Error bounds on the dipole moment μ_z of catechol

Catechol, C₆H₆O₂, has the SMILES Oc1ccccc1O, whose order numbers its heavy atoms. It is held planar, with these (y, z) in Å: O1 (−1.27, −1.96), C2 (−0.63, −0.74), C3 (−1.28, 0.49), C4 (−0.52, 1.67), C5 (0.87, 1.60), C6 (1.52, 0.36), C7 (0.77, −0.81), O8 (1.40, −2.02), H on O1 (−2.23, −1.83), H on O8 (0.71, −2.71). The other hydrogens lie on the outer bisectors, with C–H = 1.09 Å. Ĥ is the Coulomb Hamiltonian of 10 π electrons (48 more are frozen) in 8 orbitals: π₁² π₂² π₃² π₄² π₅² of Hartree–Fock (RHF) in cc-pVDZ, and the 3 virtual π combinations closest to the STO-3G space. Its rounded integrals define a finite-basis problem, not the continuum one. Energies are in mEh, with totals counted from E(RHF) = −380.451 Eh. The Fock levels are π₁ −613 (41% on O1), π₂ −555 (51% on O8), π₃ −472 (23% on C4), π₄ −333, π₅ −303 (24% on C4), π₆ 236, π₇ 248 and π₈ 466. Percentages are uncertified weights of orbitals on atoms and, below, of vectors in excitations i → a of the RHF determinant (only the largest are listed).

ψ is the lowest of 1176 ¹A′ states (in Cs), and A is the dipole moment μ_z, Σqz over all charges q, about the centre of nuclear charge (in D). Operators are projected on these states. Atomic orbitals are the valence STO-3G functions, projected on the active orbitals and Löwdin-orthogonalized. Enclose ⟨A⟩ in ψ from the means E, a and standard deviations σ, Δ of Ĥ, A in trial states φ: configuration interaction truncated by excitation rank. A sharp floor under the second level may be used. Bounds are rounded outwards. Widths are taken from the printed bounds; other table entries, intermediate steps and diagnostics use unrounded values.

As an exception, ratios quoted in the text come from the printed numbers. Bounds on sin θ and the margin after ± are rounded up, and the worst-case cos θ down.

The one-electron matrix of A has the rounded eigenvalues −9.3, −8.96, −3.59, −2.97, 2.21, 2.59, 8.12, 8.47, and the frozen electrons add −10.60. Filling the unrounded ones from either end with 5 pairs gives A₋ = −55.9 ≤ A ≤ A₊ = 26.3. Shell by shell, RHF gives −10.603 (frozen electrons) + 2×5.552 (π₁) + 2×7.446 (π₂) − 2×2.946 (π₃) − 2×3.044 (π₄) − 2×1.496 (π₅) ≈ 0.42. The determinant's Δ² = 2×3.47² (π₅ → π₆) + 2×3.31² (π₄ → π₇) + 2×0.984² (π₅ → π₇) + 2×0.912² (π₄ → π₆) + 2×0.722² (π₂ → π₇) + 2×0.539² (π₂ → π₈) + … ≈ 7.17², and its σ² = 229² is 16% π₄ π₅ → π₆ π₇, 11% π₄² → π₆² and 9.8% π₅² → π₇². The second ¹A′ level (45% π₅ → π₆), rounded down, is β = 173. A verified Cholesky factorization of Ĥ − β plus a rank-one term proves that only ψ lies below it (this step needs the whole matrix, and is not timed below).

Write ψ = φ cos θ + χ sin θ, with χ ⊥ φ. Any admixture of levels above β adds to the spread of φ's energy, so (Temple, Eckart) tan θ ≤ σ/(β − E), which for CISD is 73.08/(173 + 62.5): at worst, sin θ = 0.2964 and cos θ = 0.9550. If B ⪰ 0 has mean b in φ, Cauchy–Schwarz gives ⟨B⟩ ≥ ⟨ψ|B|φ⟩²/b ≥ (b cos θ − Δ sin θ)²/b for a positive bracket (Weinhold). Here a = 0.50 and Δ = 6.122. For B = A + 55.9 the bracket is 56.40×0.9550 − 6.122×0.2964 = 52.05, so ⟨A⟩ ≥ −55.9 + 52.05²/56.40 ≈ −7.9. For B = 26.3 − A the bracket is 25.80×0.9550 − 6.122×0.2964 = 22.82, so ⟨A⟩ ≤ 26.3 − 22.82²/25.80 ≈ 6.2. Without Δ, the bound a ± (A₊ − A₋) sin θ = 0.50 ± 24.4 is 3.5 times as wide.

The same steps for each trial state, with the milliseconds taken to find it, give:
φ | dimension | ms | E | σ | a | Δ | sin θ ≤ | lower | upper
RHF | 1 | <0.1 | 0.0 | 229 | 0.42 | 7.17 | 0.799 | −41.8 | 22.6
CISD | 136 | 1 | −62.5 | 73.1 | 0.50 | 6.12 | 0.297 | −7.9 | 6.2
CISDT | 466 | 11 | −63.4 | 66.3 | 0.52 | 6.06 | 0.271 | −6.8 | 5.5
CISDTQ | 901 | 85 | −66.3 | 8.72 | 0.54 | 5.97 | 0.0365 | 0.03 | 1.01
CISDTQ5 | 1126 | 220 | −66.3 | 8.38 | 0.54 | 5.97 | 0.0351 | 0.05 | 0.99

Every interval contains the RHF value, 0.4201, so the direction of the correlation shift is not decided. ⟨A⟩ is positive, as CISDTQ is the first to prove. The width at CISDTQ5 is 7.7 times 0.122, the distance from RHF's 0.420 to the uncertified true 0.542.

Diagonalization (uncertified) gives E₀ = −66.33 and ⟨A⟩ = 0.542, and locates the slack. For some of the trial states, the table compares the bound on sin θ that an exact E₀ would allow with the true value, and then shows what the error χ is made of and how much it changes ⟨A⟩:
φ | E − E₀ | Eckart's √((E − E₀)/(β − E₀)) | true sin θ | χ | cosine of χ and (A − a)φ | linear term, sin 2θ ⟨χ, Aφ⟩ | ⟨A⟩ − a
CISD | 3.8 | 0.13 | 0.057 | 64% quadruples | 0.055 | 0.038 | 0.042
CISDT | 3.0 | 0.12 | 0.048 | 90% quadruples | 0.032 | 0.019 | 0.022
CISDTQ | 0.030 | 0.012 | 0.0035 | 89% 6-fold excitations | 0.016 | 0.00069 | 0.00070
CISDTQ5 | 0.028 | 0.011 | 0.0033 | 98% 6-fold excitations | 0.0075 | 0.00030 | 0.00033

At CISDT, the bound on sin θ is 5.6 times the truth: it allows for an error only 239 above E₀, while the root-mean-square excitation is 1390. For CISDT, (A − a)φ is 91% singles and χ mainly quadruples, and taking the two as parallel overstates the linear term 31-fold.

With CISDTQ5's sin θ ≤ 0.0351, other observables are bounded too:
observable | range | RHF | a | Δ | lower | upper
C7–O8 π bond order, ½(u†v + v†u) summed over spin, for their atomic p_x orbitals u and v | [−1, 1] | 0.304 | 0.300 | 0.462 | 0.266 | 0.334
π population of C2, the number of electrons in its atomic orbital | [0, 2] | 1.034 | 1.036 | 0.617 | 0.992 | 1.080

Varying C7–O8 (moving its two sides rigidly), with new orbitals, CISDTQ5 gives:
C7–O8 | β − E | σ | sin θ ≤ | range | a | Δ | lower | upper
1.20 Å | 242 | 7.92 | 0.0328 | [−54.7, 26] | −0.45 | 6.10 | −0.91 | −0.02
1.36 Å | 239 | 8.38 | 0.0351 | [−55.9, 26.3] | 0.54 | 5.97 | 0.05 | 0.99
1.50 Å | 239 | 8.56 | 0.0359 | [−56.8, 26.5] | 1.17 | 5.88 | 0.67 | 1.62
1.60 Å | 238 | 8.63 | 0.0363 | [−57.5, 26.7] | 1.54 | 5.82 | 1.04 | 2.00

So ⟨A⟩ has opposite signs at 1.20 Å and 1.36 Å.